The ground-state spin of Cr₅V₄ as a 9-site fragment of the face-centred cubic lattice

Sites 1, 2, 3, 6, 9 are Cr³⁺ (s = 3/2); sites 4, 5, 7, 8 are V⁴⁺ (s = 1/2). H = Σ J Sᵢ·Sⱼ over 13 bonds (model values, cm⁻¹):
J = 20 on 4–7, 5–8
J = 10 on 1–4, 2–4, 3–7, 4–9, 5–9, 6–7, 7–9, 8–9
J = 8 on 1–2, 1–3, 3–6
Without diagonalizing, which total spin from 1/2 to 19/2 has the least energy E(S)? M is the total Sᶻ.

Bounds are rounded outwards (lower ones down, upper ones up). Differences and the percentage come from the printed bounds.

Lieb–Mattis fails on the loop 1–2–4–1, with its 3 antiferromagnetic bonds. A best collinear state turns 2, 3, 4, 5, 7, 8 down and frustrates 2–4, 3–7, 4–7, 5–8, for an energy −124 + 2×25 = −74 and |M| = 1/2.

S(A) sums the spins on the sites A, and a ⊗ b → c gives the sizes of two spins and of their sum. In a coupled state Sᵢ acts as gᵢS(A) (projection theorem), with g = 1 at first. Joining A to B adds the energy K times the product S(A)·S(B), where K = Σ J gᵢgⱼ over the bonds between them:
  Align S(2,3) to 3: g = 1/2.
  Align S(4,5,8) to 3/2: g = 1/3, inner bonds 20×0.25 = 5.
  S₆ with S₇, 3/2 ⊗ 1/2 → 1: product (2 − 3.75 − 0.75)/2 = −1.25, K = 10, energy −12.5; g scales by (3.75 − 1.25)/2 = 5/4 and −1/4.
  S₁ with S(6,7), 3/2 ⊗ 1 → 5/2: product (8.75 − 3.75 − 2)/2 = 1.5, K = 0, energy 0; g scales by (3.75 + 1.5)/8.75 = 3/5 and 2/5.
  S(4,5,8) with S₉, 3/2 ⊗ 3/2 → 0: product (0 − 3.75 − 3.75)/2 = −3.75, K = 3×10×(1/3) = 10, energy −37.5.
  S(1,6,7) with S(2,3), 5/2 ⊗ 3 → 1/2: product (0.75 − 8.75 − 12)/2 = −10, K = 2×8×(1/2)×(3/5) + 8×(1/2)×(1/2) + 10×(−1/10)×(1/2) = 6.3, energy −63.
So min E ≤ 5 − 12.5 − 37.5 − 63 = −108, with S = 1/2 carried by S(1,2,3,6,7). A matrix-product state certifies E(1/2) ≤ −113.83. Any sector with a lower bound above that is out.

Split H − 23M into solvable pieces, whose minima add up to a lower bound. M′ is a piece's own M:
  8 S₁·S₃ − 8M′ is least at 3/2 ⊗ 3/2 → 0: 8×(−3.75) − 8×0 = −30
  6 S₄·S₇ is least at 1/2 ⊗ 1/2 → 0: 6×(−0.75) = −4.5
  10 S₅·S₈ − 8M′ is least at 1/2 ⊗ 1/2 → 0: 10×(−0.75) − 8×0 = −7.5
  2 S₄·S(1,2,7) is least at 1/2 ⊗ 7/2 → 3: 2×(−2.25) = −4.5; likewise S₇·S(3,4,6)
  4 S(1,2,4)² − 15M′ is least at spin 3/2: 4×3.75 − 15×(3/2) = −7.5; likewise S(3,6,7)²
  5 S(4,7,9)² − 8M′ is least at spin 1/2: 5×0.75 − 8×(1/2) = −0.25
  5 S(5,8,9)² − 15M′ is least at spin 1/2: 5×0.75 − 15×(1/2) = −3.75
Bonds in several pieces get their full J: 8 + 2 = 10 on 1–4, 2–4; 10 + 6 + 2×2 = 20 on 4–7; 2×10 = 20 on 5–8 (and bonds equivalent by symmetry). The pieces' fields total 15 + 8 = 23 on 1, 3, 4, 5, 7, 8, 9; 15 on 2, 6. The field missing on single spins costs at most 2×8×(3/2) = 24. Subtract the squares' s(s+1) terms, 118.5. The sum is −30 − 4.5 − 7.5 − 2×4.5 − 2×7.5 − 0.25 − 3.75 − 24 − 118.5 = −212.5, so at M = S, E(S) ≥ −212.5 + 23S. That reaches −113.83 at S ≈ 4.29, and excludes S ≥ 9/2.

A moment bound minimizes ⟨H⟩ requiring only ⟨O†O⟩ ≥ 0 for spin polynomials O of a given degree (at degree 3, scalars and vectors on connected sites), and that S² acts as S(S+1) in the moments used. Optimality adds two facts about a sector's lowest state: ⟨[H, Sᵢ·Sⱼ×Sₖ]⟩ = 0, and ⟨[O, [H, O]]⟩ ≥ 0 for O = Σ c Sᵢ·Sⱼ. Certified bounds on E(S) (costs are for S = 1/2), with a dash where one wasn't run:
S | multiplets | degree 1 (17 moments, <0.1 s) ≥ | degree 2 (215, <0.1 s) ≥ | + optimality (215, 0.2 s) ≥ | + degree 3 (618, 0.4 s) ≥ | trial ≤
1/2 | 272 | −147.93 | −116.31 | −115.83 | −114.03 | −113.83
3/2 | 458 | −147.26 | −113.71 | −112.86 | −110.87 | −110.60
5/2 | 512 | −143.09 | −108.83 | – | – | –
7/2 | 448 | −135.35 | −100.02 | – | – | –
The spins not listed are already excluded.

Degree 1 removes none; degree 2 removes S = 3/2, 5/2 and 7/2. E(1/2) is enclosed to 0.2 cm⁻¹ (0.18% of 113.83). So the ground state has S = 1/2, as the collinear state suggests. The lowest level of another spin lies between −110.87 + 113.83 = 2.96 and −110.6 + 114.03 = 3.43 cm⁻¹ higher.

Uncertified, symmetrized ⟨Sᵢ·Sⱼ⟩ at S = 1/2 in the last relaxation (trial state in brackets), for one bond of each symmetry class: −2.93 (−2.93) on 1–2, −2.80 (−2.81) on 1–3, 0.29 (0.31) on 1–4, −0.82 (−0.84) on 2–4, −0.15 (−0.17) on 4–7, −0.58 (−0.56) on 4–9, 0.24 (0.25) on 5–8, −1.21 (−1.22) on 5–9.